The lowest [3,1]D° level of four electrons on a many-valley donor of charge 18, by projecting the repulsion

In an isotropic effective-mass model, four electrons with spin and valley labels are bound to a fixed charge Z = 18. In the continuum and in effective hartree, H = Σᵢ(pᵢ²/2 − 18/rᵢ) + Σᵢ<ⱼ 1/rᵢⱼ. The sector [3,1]D° has an orbital function of Young symmetry [3,1] (three electrons can share an orbital, but not four), L = 2 and odd parity, with multiplets at E₁ ≤ E₂ ≤ …. Enclose E₁.

Bounds and ranges are rounded outwards (lower ends down, upper ends up), with the blocks' levels rounded down. The shares kept and each step's gap come from the printed numbers.

Without repulsion the orbitals lie at −162/n², and [3,1]D° begins with 1s²2p3d (two levels) at −382.5. So E₁ ≥ −382.5. As Z → ∞ the lowest level becomes 1s²2p3d. The hydrogenic Slater integrals of 1s²2p3d, in units of Z, are F⁰ = 5/8 for 1s²; F⁰ = 59/243, G¹ = 112/2187 for 1s2p; F⁰ = 1819/16384, G² = 81/65536 for 1s3d; F⁰ = 207677/1953125, F² = 14502/390625, G¹ = 0.03737, G³ = 0.02180 for 2p3d.

For a projector P on pair functions, Cauchy–Schwarz gives 1/r₁₂ ≥ P(P r₁₂ P)⁻¹P (Bazley). With a single function this replaces ⟨1/r₁₂⟩ by 1/⟨r₁₂⟩. At Z = 18 the six pairs of 1s²2p3d [3,1]D° are:
pair | number | ⟨1/r₁₂⟩ | ⟨r₁₂⟩ | share kept
1s² [2]S | 1 | F⁰ = 11.25 | 0.1215 | 73%
1s2p [1,1]P° | 1.4850 | F⁰ − G¹/3 = 4.063 | 0.2990 | 82%
1s2p [2]P° | 0.5150 | F⁰ + G¹/3 = 4.678 | 0.2838 | 75%
1s3d [1,1]D | 0.2721 | F⁰ − G²/5 = 1.994 | 0.5896 | 85%
1s3d [2]D | 1.7279 | F⁰ + G²/5 = 2.003 | 0.5894 | 85%
2p3d [1,1]D° | 0.2429 | F⁰ − F²/5 + G¹/5 − 3G³/35 = 1.881 | 0.6285 | 85%
2p3d [2]D° | 0.7571 | F⁰ − F²/5 − G¹/5 + 3G³/35 = 1.679 | 0.6751 | 88%
Summed over pairs, that keeps 19.9 of a repulsion of 25.4.

Let P cover all pairs from 1s, 2p, 3d, so that an electron outside this set feels no repulsion. Lower all omitted orbitals of each l to the first of them, written for instance ≥4d (Fox). This comparison Hamiltonian splits into blocks. The inner block, with all four in the set, has 17 states, starting at −362.539. The others have infinitely degenerate levels. Here are the lowest few, one for each symmetry of the core, which is named by its largest component:
1s²2p [2,1]P° + ≥4d: −349.447 − 162/16 ≥ −359.572
1s²2p [3]P° + ≥4d: −349.176 − 162/16 ≥ −359.301
1s²3d [2,1]D + ≥3p: −330.347 − 162/9 ≥ −348.347
1s²3d [3]D + ≥3p: −330.341 − 162/9 ≥ −348.341
No such block undercuts −362.539, so E₁ ≥ −362.539.

Next we add hydrogenic shells or compact orbitals r^(l+j) exp(−36r), j = 0, 1, …, whose one-electron levels are also replaced by lower bounds. Compact (1,1) means one s and one p in all. At each step E₁ lies above the lesser of the two block columns, and below full CI in the same orbitals, all verified in interval arithmetic. Gaps are relative to 24.573, the best CI energy's rise above −382.5, and times leave out the integrals and the other moves.
step | added | states | inner block's lowest level | lowest other block | CI | gap | seconds | other moves tried, and their gaps
1 | 1s, 2p, 3d | 17 | −362.539 | [2,1]P° + ≥4d at −359.572 | −357.077 | 22% | 0.06 | –
2 | compact (1,1) | 88 | −360.211 | [2,1]P° + ≥4d at −357.241 | −357.169 | 12% | 0.03 | 3p, 4d: 18%
3 | compact (2,2,1) | 666 | −359.405 | [2,1]P° + ≥4d at −356.438 | −357.307 | 8.5% | 0.1 | 3p, 4d: 8.7%
4 | 3p, 4d | 2184 | −359.084 | [2,1]P° + ≥5d at −352.606 | −357.820 | 5.1% | 0.3 | compact (3,3,2,1): 6.5%; 4f: 8.5%
5 | compact (3,3,2,1) | 9212 | −358.741 | [2,1]P° + ≥5d at −352.287 | −357.884 | 3.5% | 3.5 | 4p, 5d: 4.5%; 4f: 5.1%
6 | compact (5,4,3,2) | 29002 | −358.558 | [2,1]P° + ≥5d at −352.138 | −357.926 | 2.6% | 11 | 4p, 5d: 3.0%; 4f: 3.4%
7 | 4f | 39117 | −358.541 | [2,1]P° + ≥5d at −352.137 | −357.927 | 2.5% | 8.8 | –
Thus −358.541 ≤ E₁ ≤ −357.927, from step 7.

These diagnostics are uncertified, and use unrounded values. The last CI state's repulsion of 23.6 comes mainly from the pair symmetries below. The fourth column is the share that the projection misses in each step's own CI state. The last is how far the lowest inner level, whichever state that then is, falls if this symmetry's repulsion is dropped.
symmetry | pairs | repulsion | missed at steps 1–7 | fall
[2]S | 1.00 | 10.9 | 27%, 6.6%, 3.3%, 3.3%, 2.4%, 1.9%, 1.9% | 10.9
[1,1]P° | 1.48 | 5.55 | 18%, 11%, 5.2%, 3.3%, 1.3%, 0.51%, 0.51% | 5.67
[2]D | 1.72 | 2.98 | 15%, 15%, 14%, 5.9%, 4.5%, 3.2%, 3.0% | 3.43
[2]P° | 0.52 | 2.19 | 24%, 14%, 6.6%, 4.7%, 2.1%, 1.4%, 1.4% | 7.89
[2]D° | 0.76 | 1.12 | 12%, 12%, 11%, 4.8%, 4.4%, 3.8%, 3.1% | 1.33
[1,1]D | 0.28 | 0.493 | 15%, 15%, 13%, 6.1%, 4.7%, 3.3%, 3.2% | 2.09
In all 0.42 is missed, 49% of it in [2]S pairs, against a last gap of 0.614. Traces aside, the CI state (in brackets, the inner block's) has 2.000 (2.000) s, 1.000 (1.000) p and 1.000 (1.000) d electrons, and in unscreened orbitals it includes 93.8% (95.4%) 1s²2p3d, 4.8% (2.4%) 1s²2p4d and 1.1% (0.94%) 1s²3p3d.

A core with L = 0 and even parity can't couple with a free electron to D°. The [3,1]D° continuum starts at the lowest [2,1]P° level of three electrons, which a separate calculation puts in [−345.35, −345.34]. So E₁ is bound by 12.57 to 13.21. With the inner block's next level in place of its lowest, the lower bound on E₂ first clears −357.927 at step 6, with −357.890, and reaches −357.872 at step 7, which proves E₂ − E₁ ≥ 0.055.

Beyond first order, Δ = E₁ + (85/72)Z² − 1.41247Z lies in [−1.466, −0.851]. Projection and CI at other charges give:
Z = 6 (1s, 2p–3p, 3d–5d + 14 compact): E₁ in [−35.108, −34.994], Δ in [−1.083, −0.968]
Z = 10 (1s, 2p–3p, 3d–5d + 14 compact): E₁ in [−105.124, −104.858], Δ in [−1.194, −0.927]